# Selected configuration interaction with a rigorous bound on everything left out: some out-of-plane π and unpaired electrons of Cu(CN)₃⁻ with its Cu–C2, Cu–C4 and Cu–C6 bonds stretched to 2.05 Å

Cu(CN)₃⁻, trigonal planar at the metal, with its Cu–C2, Cu–C4 and Cu–C6 bonds stretched from 1.83 to 2.05 Å. Bond lengths in Å: C2–N3, C4–N5, C6–N7 1.17. We keep 7 electrons in 7 localized ROHF/6-31G orbitals of the doublet, and freeze the other 62. Filled in the mean field: 1 = π(C2–N3), 2 = π(C4–N5), 3 = π(C6–N7). Half filled: 4 = d(Cu). Empty: 5 = π*(C2–N3), 6 = π*(C4–N5), 7 = π*(C6–N7). The exchange integrals (pq|pq) listed below are rounded up, to keep the repulsion positive.

H = Σ h_pq E_pq + ½ Σ (pq|rs) (E_pq E_rs − δ_qr E_ps), where E_pq = a†_p↑ a_q↑ + a†_p↓ a_q↓. It is defined by these rounded integrals, in units of 10 millihartree, with h_pq = h_qp and (pq|rs) = (qp|rs) = (rs|pq). Any others are zero.
h11 = −147, h22 = −147, h33 = −147, h44 = −186, h55 = −112, h66 = −112, h77 = −112, h15 = −5, h26 = −5, h37 = −5
(11|11) = 51, (11|22) = 11, (11|33) = 11, (11|44) = 20, (11|55) = 51, (11|66) = 12, (11|77) = 12, (22|22) = 51, (22|33) = 11, (22|44) = 20, (22|55) = 12, (22|66) = 51, (22|77) = 12, (33|33) = 51, (33|44) = 20, (33|55) = 12, (33|66) = 12, (33|77) = 51, (44|44) = 106, (44|55) = 22, (44|66) = 22, (44|77) = 22, (55|55) = 55, (55|66) = 12, (55|77) = 12, (66|66) = 55, (66|77) = 12, (77|77) = 55
(15|15) = 16, (26|26) = 16, (37|37) = 16
(11|15) = −4, (11|26) = 1, (11|37) = 1, (22|15) = 1, (22|26) = −4, (22|37) = 1, (33|15) = 1, (33|26) = 1, (33|37) = −4, (44|15) = 4, (44|26) = 4, (44|37) = 4, (55|15) = −2, (55|26) = 1, (55|37) = 1, (66|15) = 1, (66|26) = −2, (66|37) = 1, (77|15) = 1, (77|26) = 1, (77|37) = −2

Proved bounds are rounded outwards, and the gaps between them come from the printed numbers. Means, estimates and other approximate numbers below are rounded one at a time, so a list of them can miss its exact total in the last digit, and one that shows as zero may just be small.

Let E be the lowest energy of 7 electrons with total spin 1/2. Diagonalizing H among a few configurations gives an upper bound, and second-order perturbation theory estimates what the others add. The aim is to turn that estimate into a lower bound, without using any matrix element between two of the others. Write n1 = E_11, T12 = E_12 + E_21 and so on.

## A cheap bound that depends only on the occupations

Let δn = n − (2, 2, 2, 1, 0, 0, 0), and let X_pq be δn_p for p = q and T_pq for p < q. Let W = ½ Σ (pq|rs) X_pq X_rs, summed over p ≤ q and r ≤ s. Then H − W is a one-electron operator, which is h plus the mean field's Hartree potential, less its Hartree energy and the self-interaction ½ Σ (pr|rq) E_pq:
H − W = −711 − 14.5 δn1 − 14.5 δn2 − 14.5 δn3 − 13 δn4 + 24.5 δn5 + 24.5 δn6 + 24.5 δn7 − 2 T15 − 2 T26 − 2 T37
Completing the square on each T in W leaves a screened repulsion between the δn alone. Rounded, with its diagonal lowered until an exact Cholesky factorization shows that W − W′ is a sum of squares, it is
W′ = 24.5 δn1² + 24.5 δn2² + 24.5 δn3² + 51 δn4² + 27 δn5² + 27 δn6² + 27 δn7² + 11 δn1 δn2 + 11 δn1 δn3 + 21 δn1 δn4 + 50 δn1 δn5 + 12 δn1 δn6 + 12 δn1 δn7 + 11 δn2 δn3 + 21 δn2 δn4 + 12 δn2 δn5 + 50 δn2 δn6 + 12 δn2 δn7 + 21 δn3 δn4 + 12 δn3 δn5 + 12 δn3 δn6 + 50 δn3 δn7 + 22 δn4 δn5 + 22 δn4 δn6 + 22 δn4 δn7 + 12 δn5 δn6 + 12 δn5 δn7 + 12 δn6 δn7
Squaring a_p ± a_q and its adjoint shows that ±T_pq is at most n_p + n_q, at most 4 − n_p − n_q, and so at most 2. Bound each T in H − W by the first of these if the mean field puts fewer than two electrons in p and q, by the second if it puts more, and otherwise by 2. Then H ≥ M, where
M = −723 − 14.5 δn1 − 14.5 δn2 − 14.5 δn3 − 13 δn4 + 24.5 δn5 + 24.5 δn6 + 24.5 δn7 + W′

From here on, write the occupations in a row, and measure energies from that of the mean-field determinant 2221000, which is −663. M is −60 there, so it is a poor bound by itself. But it is positive for most occupations, and only seven of the 393 ways to occupy the orbitals with this spin have M ≤ 0:
2221000: −60, 2212000: −4, 2211001: −19.5, 2122000: −4, 2121010: −19.5, 1222000: −4, 1221100: −19.5

## Completing the square on the coupling

Let P project on some chosen occupations, with all their spin couplings, and Q on the rest. Take an energy L below the M of all the rest, and let D = Q (M − L) Q and C = Q H P. Then
H − L = (D + C)† D⁻¹ (D + C) + Q (H − M) Q + [P (H − L) P − C† D⁻¹ C].
The first two terms are nonnegative, so E ≥ L whenever the small matrix in brackets is. That matrix is second-order perturbation theory, with M in its denominators in place of the true energies. In each round below, the matrix in brackets was checked to be positive in exact arithmetic, and the upper bound, which is the lowest eigenvalue of PHP rounded up, was checked too. We stop if the two bounds differ by less than 1 millihartree plus 12% of the upper bound's size. Start with P as the occupations just listed.

## Round 1

P has ten states. The upper bound is −0.10, and the highest L that works is −18.32. The lowest eigenvector x of the matrix in brackets has its main weights of about 1.00 on 2221000.
For the main occupations outside P, the table shows the length v of the part of Hx that has them, the mean energy H̄ of that part, and how much it lowers the energy of x in perturbation theory and in the bound. The table has up to ten of them, those for which its last column is largest.

| occupations | v | H̄ | M | v²/(H̄ − L) | v²/(M − L) |
| --- | --- | --- | --- | --- | --- |
| 2201002 | 16.02 | 86.0 | 24 | 2.46 | 6.06 |
| 2111011 | 0.08 | 113.0 | 20 | 0.00 | 0.00 |
| 2101012 | 0.45 | 141.0 | 62.5 | 0.00 | 0.00 |
| 2021020 | 16.02 | 86.0 | 24 | 2.46 | 6.06 |
| 2011021 | 0.45 | 141.0 | 62.5 | 0.00 | 0.00 |
| 1201102 | 0.45 | 141.0 | 62.5 | 0.00 | 0.00 |
| 1021120 | 0.45 | 141.0 | 62.5 | 0.00 | 0.00 |
| 0221200 | 16.02 | 86.0 | 24 | 2.46 | 6.06 |
| 0211201 | 0.45 | 141.0 | 62.5 | 0.00 | 0.00 |
| 0121210 | 0.45 | 141.0 | 62.5 | 0.00 | 0.00 |

Summed over everything outside P, with unrounded values, the energy of x is lowered by about 7.39 in perturbation theory and by 18.21 in the bound.
In the table, the difference is largest for 2201002, 2021020 and 0221200, so move those into P.

## Round 2

P has 13 states. The upper bound is −8.27, and the highest L that works is −9.10. The lowest eigenvector x of the matrix in brackets has its main weights of about 0.90 on 2221000, 0.03 on 2201002, 0.03 on 2021020 and 0.03 on 0221200.

Summed over everything outside P, with unrounded values, the energy of x is lowered by about 0.57 in perturbation theory and by 0.90 in the bound.
The two bounds are now close, so stop here.

## Result

So −672.10 ≤ E ≤ −671.27 is proved for this Hamiltonian. The window is 0.83 wide (about 8.3 millihartree), against the 8.27 by which the upper bound lies below the mean-field determinant. Diagonalizing in floating point gives E ≈ −671.79, which isn't part of the proof.

# The same method for some out-of-plane π and unpaired electrons of Cu(CN)₃⁻ with its Cu–C2, Cu–C4 and Cu–C6 bonds stretched to 2.70 Å

Cu(CN)₃⁻, trigonal planar at the metal, with its Cu–C2, Cu–C4 and Cu–C6 bonds stretched from 1.83 to 2.70 Å. Bond lengths in Å: C2–N3, C4–N5, C6–N7 1.17. We keep 7 electrons in 7 localized ROHF/6-31G orbitals of the doublet, and freeze the other 62. Filled in the mean field: 1 = π(C2–N3), 2 = π(C4–N5), 3 = π(C6–N7). Half filled: 4 = d(Cu). Empty: 5 = π*(C2–N3), 6 = π*(C4–N5), 7 = π*(C6–N7). The exchange integrals (pq|pq) listed below are rounded up, to keep the repulsion positive.

H = Σ h_pq E_pq + ½ Σ (pq|rs) (E_pq E_rs − δ_qr E_ps), where E_pq = a†_p↑ a_q↑ + a†_p↓ a_q↓. It is defined by these rounded integrals, in units of 10 millihartree, with h_pq = h_qp and (pq|rs) = (qp|rs) = (rs|pq). Any others are zero.
h11 = −135, h22 = −135, h33 = −135, h44 = −177, h55 = −98, h66 = −98, h77 = −98, h15 = −2, h26 = −2, h37 = −2
(11|11) = 51, (11|22) = 9, (11|33) = 9, (11|44) = 16, (11|55) = 52, (11|66) = 9, (11|77) = 9, (22|22) = 51, (22|33) = 9, (22|44) = 16, (22|55) = 9, (22|66) = 51, (22|77) = 9, (33|33) = 51, (33|44) = 16, (33|55) = 9, (33|66) = 9, (33|77) = 51, (44|44) = 110, (44|55) = 17, (44|66) = 17, (44|77) = 17, (55|55) = 55, (55|66) = 10, (55|77) = 10, (66|66) = 55, (66|77) = 10, (77|77) = 55
(15|15) = 16, (26|26) = 16, (37|37) = 16
(11|15) = −5, (11|26) = 1, (11|37) = 1, (22|15) = 1, (22|26) = −5, (22|37) = 1, (33|15) = 1, (33|26) = 1, (33|37) = −5, (44|15) = 3, (44|26) = 3, (44|37) = 3, (55|15) = −2, (55|26) = 1, (55|37) = 1, (66|15) = 1, (66|26) = −2, (66|37) = 1, (77|15) = 1, (77|26) = 1, (77|37) = −2

Let E be the lowest energy of 7 electrons with total spin 1/2.

## A cheap bound that depends only on the occupations

Let δn = n − (2, 2, 2, 1, 0, 0, 0), and let X_pq be δn_p for p = q and T_pq for p < q. Let W = ½ Σ (pq|rs) X_pq X_rs, summed over p ≤ q and r ≤ s. Then H − W is a one-electron operator, which is h plus the mean field's Hartree potential, less its Hartree energy and the self-interaction ½ Σ (pr|rq) E_pq:
H − W = −678 − 14.5 δn1 − 14.5 δn2 − 14.5 δn3 − 26 δn4 + 23.5 δn5 + 21.5 δn6 + 21.5 δn7 − 1.5 T15 − 1.5 T26 − 1.5 T37
Completing the square on each T in W leaves a screened repulsion between the δn alone. Rounded, with its diagonal lowered until an exact Cholesky factorization shows that W − W′ is a sum of squares, it is
W′ = 23.5 δn1² + 23.5 δn2² + 23.5 δn3² + 53 δn4² + 26.5 δn5² + 26.5 δn6² + 26.5 δn7² + 10 δn1 δn2 + 10 δn1 δn3 + 17 δn1 δn4 + 51 δn1 δn5 + 9 δn1 δn6 + 9 δn1 δn7 + 10 δn2 δn3 + 17 δn2 δn4 + 9 δn2 δn5 + 50 δn2 δn6 + 9 δn2 δn7 + 17 δn3 δn4 + 9 δn3 δn5 + 9 δn3 δn6 + 50 δn3 δn7 + 17 δn4 δn5 + 17 δn4 δn6 + 17 δn4 δn7 + 10 δn5 δn6 + 10 δn5 δn7 + 10 δn6 δn7
Squaring a_p ± a_q and its adjoint shows that ±T_pq is at most n_p + n_q, at most 4 − n_p − n_q, and so at most 2. Bound each T in H − W by the first of these if the mean field puts fewer than two electrons in p and q, by the second if it puts more, and otherwise by 2. Then H ≥ M, where
M = −687 − 14.5 δn1 − 14.5 δn2 − 14.5 δn3 − 26 δn4 + 23.5 δn5 + 21.5 δn6 + 21.5 δn7 + W′

From here on, write the occupations in a row, and measure energies from that of the mean-field determinant 2221000, which is −630. M is −57 there, so it is a poor bound by itself. But it is positive for most occupations, and only seven of the 393 ways to occupy the orbitals with this spin have M ≤ 0:
2221000: −57, 2212000: −9, 2211001: −21, 2122000: −9, 2121010: −21, 1222000: −9, 1221100: −20

## Completing the square on the coupling

In each round below, the matrix in brackets was checked to be positive in exact arithmetic, and the upper bound, which is the lowest eigenvalue of PHP rounded up, was checked too. Start with P as the occupations just listed.

## Round 1

P has ten states. The upper bound is 0.00, and the highest L that works is −21.31. The lowest eigenvector x of the matrix in brackets has its main weights of about 1.00 on 2221000.

| occupations | v | H̄ | M | v²/(H̄ − L) | v²/(M − L) |
| --- | --- | --- | --- | --- | --- |
| 2201002 | 16.10 | 80.0 | 15 | 2.56 | 7.14 |
| 2101012 | 0.44 | 136.0 | 55 | 0.00 | 0.00 |
| 2021020 | 16.10 | 80.0 | 15 | 2.56 | 7.14 |
| 2011021 | 0.44 | 136.0 | 55 | 0.00 | 0.00 |
| 1201102 | 0.43 | 137.0 | 56 | 0.00 | 0.00 |
| 1021120 | 0.43 | 137.0 | 56 | 0.00 | 0.00 |
| 0221200 | 16.10 | 80.0 | 15 | 2.56 | 7.14 |
| 0211201 | 0.44 | 136.0 | 55 | 0.00 | 0.00 |
| 0121210 | 0.44 | 136.0 | 55 | 0.00 | 0.00 |

Summed over everything outside P, with unrounded values, the energy of x is lowered by about 7.68 in perturbation theory and by 21.43 in the bound.
In the table, the difference is largest for 2201002, 2021020 and 0221200, so move those into P.

## Round 2

P has 13 states. The upper bound is −8.68, and the highest L that works is −9.66. The lowest eigenvector x of the matrix in brackets has its main weights of about 0.89 on 2221000, 0.04 on 2201002, 0.04 on 2021020 and 0.04 on 0221200.

Summed over everything outside P, with unrounded values, the energy of x is lowered by about 0.64 in perturbation theory and by 1.06 in the bound.
The two bounds are now close, so stop here.

## Result

So −639.66 ≤ E ≤ −638.68 is proved for this Hamiltonian. The window is 0.98 wide (about 9.8 millihartree), against the 8.68 by which the upper bound lies below the mean-field determinant. Diagonalizing in floating point gives E ≈ −639.26, which isn't part of the proof.

# The same method for some out-of-plane π and unpaired electrons of Cu(CN)₃⁻ with its Cu–C2, Cu–C4 and Cu–C6 bonds stretched to 3.75 Å

Cu(CN)₃⁻, trigonal planar at the metal, with its Cu–C2, Cu–C4 and Cu–C6 bonds stretched from 1.83 to 3.75 Å. Bond lengths in Å: C2–N3, C4–N5, C6–N7 1.17. We keep 7 electrons in 7 localized ROHF/6-31G orbitals of the doublet, and freeze the other 62. Filled in the mean field: 1 = π(C2–N3), 2 = π(C4–N5), 3 = π(C6–N7). Half filled: 4 = d(Cu). Empty: 5 = π*(C2–N3), 6 = π*(C4–N5), 7 = π*(C6–N7). The exchange integrals (pq|pq) listed below are rounded up, to keep the repulsion positive.

H = Σ h_pq E_pq + ½ Σ (pq|rs) (E_pq E_rs − δ_qr E_ps), where E_pq = a†_p↑ a_q↑ + a†_p↓ a_q↓. It is defined by these rounded integrals, in units of 10 millihartree, with h_pq = h_qp and (pq|rs) = (qp|rs) = (rs|pq). Any others are zero.
h11 = −121, h22 = −121, h33 = −121, h44 = −169, h55 = −84, h66 = −84, h77 = −84, h15 = 1, h26 = 1, h37 = 1
(11|11) = 51, (11|22) = 7, (11|33) = 7, (11|44) = 12, (11|55) = 51, (11|66) = 7, (11|77) = 7, (22|22) = 51, (22|33) = 7, (22|44) = 12, (22|55) = 7, (22|66) = 51, (22|77) = 7, (33|33) = 51, (33|44) = 12, (33|55) = 7, (33|66) = 7, (33|77) = 51, (44|44) = 111, (44|55) = 13, (44|66) = 13, (44|77) = 13, (55|55) = 55, (55|66) = 7, (55|77) = 7, (66|66) = 55, (66|77) = 7, (77|77) = 55
(15|15) = 16, (26|26) = 16, (37|37) = 16
(11|15) = −5, (22|26) = −5, (33|37) = −5, (44|15) = 2, (44|26) = 2, (44|37) = 2, (55|15) = −1, (55|26) = 1, (55|37) = 1, (66|15) = 1, (66|26) = −1, (66|37) = 1, (77|15) = 1, (77|26) = 1, (77|37) = −1

Let E be the lowest energy of 7 electrons with total spin 1/2.

## A cheap bound that depends only on the occupations

Let δn = n − (2, 2, 2, 1, 0, 0, 0), and let X_pq be δn_p for p = q and T_pq for p < q. Let W = ½ Σ (pq|rs) X_pq X_rs, summed over p ≤ q and r ≤ s. Then H − W is a one-electron operator, which is h plus the mean field's Hartree potential, less its Hartree energy and the self-interaction ½ Σ (pr|rq) E_pq:
H − W = −634 − 12.5 δn1 − 12.5 δn2 − 12.5 δn3 − 41.5 δn4 + 23.5 δn5 + 23.5 δn6 + 23.5 δn7 − 4 T15 − 4 T26 − 4 T37
Completing the square on each T in W leaves a screened repulsion between the δn alone. Rounded, with its diagonal lowered until an exact Cholesky factorization shows that W − W′ is a sum of squares, it is
W′ = 24 δn1² + 24 δn2² + 24 δn3² + 54.5 δn4² + 27 δn5² + 27 δn6² + 27 δn7² + 7 δn1 δn2 + 7 δn1 δn3 + 13 δn1 δn4 + 51 δn1 δn5 + 7 δn1 δn6 + 7 δn1 δn7 + 7 δn2 δn3 + 13 δn2 δn4 + 7 δn2 δn5 + 51 δn2 δn6 + 7 δn2 δn7 + 13 δn3 δn4 + 7 δn3 δn5 + 7 δn3 δn6 + 51 δn3 δn7 + 13 δn4 δn5 + 13 δn4 δn6 + 13 δn4 δn7 + 7 δn5 δn6 + 7 δn5 δn7 + 7 δn6 δn7
Squaring a_p ± a_q and its adjoint shows that ±T_pq is at most n_p + n_q, at most 4 − n_p − n_q, and so at most 2. Bound each T in H − W by the first of these if the mean field puts fewer than two electrons in p and q, by the second if it puts more, and otherwise by 2. Then H ≥ M, where
M = −658 − 12.5 δn1 − 12.5 δn2 − 12.5 δn3 − 41.5 δn4 + 23.5 δn5 + 23.5 δn6 + 23.5 δn7 + W′

From here on, write the occupations in a row, and measure energies from that of the mean-field determinant 2221000, which is −586. M is −72 there, so it is a poor bound by itself. But it is positive for most occupations, and only 16 of the 393 ways to occupy the orbitals with this spin have M ≤ 0:
2221000: −72, 2212000: −35.5, 2211001: −36, 2202001: −2.5, 2201002: 0, 2122000: −35.5, 2121010: −36, 2111011: 0, 2022010: −2.5, 2021020: 0, 1222000: −35.5, 1221100: −36, 1211101: 0, 1121110: 0, 0222100: −2.5, 0221200: 0

## Completing the square on the coupling

In each round below, the matrix in brackets was checked to be positive in exact arithmetic, and the upper bound, which is the lowest eigenvalue of PHP rounded up, was checked too. Start with P as the occupations just listed.

## Round 1

P has 31 states. The upper bound is −9.14, and the highest L that works is −10.50. The lowest eigenvector x of the matrix in brackets has its main weights of about 0.88 on 2221000, 0.04 on 2201002, 0.04 on 2021020 and 0.04 on 0221200.

| occupations | v | H̄ | M | v²/(H̄ − L) | v²/(M − L) |
| --- | --- | --- | --- | --- | --- |
| 2101012 | 0.97 | 134.0 | 36 | 0.01 | 0.02 |
| 2011021 | 0.97 | 134.0 | 36 | 0.01 | 0.02 |
| 2001022 | 6.21 | 160.0 | 72 | 0.23 | 0.47 |
| 1201102 | 0.97 | 134.0 | 36 | 0.01 | 0.02 |
| 1021120 | 0.97 | 134.0 | 36 | 0.01 | 0.02 |
| 1011121 | 0.05 | 188.0 | 72 | 0.00 | 0.00 |
| 0211201 | 0.97 | 134.0 | 36 | 0.01 | 0.02 |
| 0201202 | 6.21 | 160.0 | 72 | 0.23 | 0.47 |
| 0121210 | 0.97 | 134.0 | 36 | 0.01 | 0.02 |
| 0021220 | 6.21 | 160.0 | 72 | 0.23 | 0.47 |

Summed over everything outside P, with unrounded values, the energy of x is lowered by about 0.72 in perturbation theory and by 1.52 in the bound.
In the table, the difference is largest for 2001022, 0201202 and 0021220, so move those into P.

## Round 2

P has 34 states. The upper bound is −9.71, and the highest L that works is −9.90. The lowest eigenvector x of the matrix in brackets has its main weights of about 0.88 on 2221000, 0.03 on 2201002, 0.03 on 2021020 and 0.03 on 0221200.

Summed over everything outside P, with unrounded values, the energy of x is lowered by about 0.08 in perturbation theory and by 0.22 in the bound.
The two bounds are now close, so stop here.

## Result

So −595.90 ≤ E ≤ −595.71 is proved for this Hamiltonian. The window is 0.19 wide (about 1.9 millihartree), against the 9.71 by which the upper bound lies below the mean-field determinant. Diagonalizing in floating point gives E ≈ −595.77, which isn't part of the proof.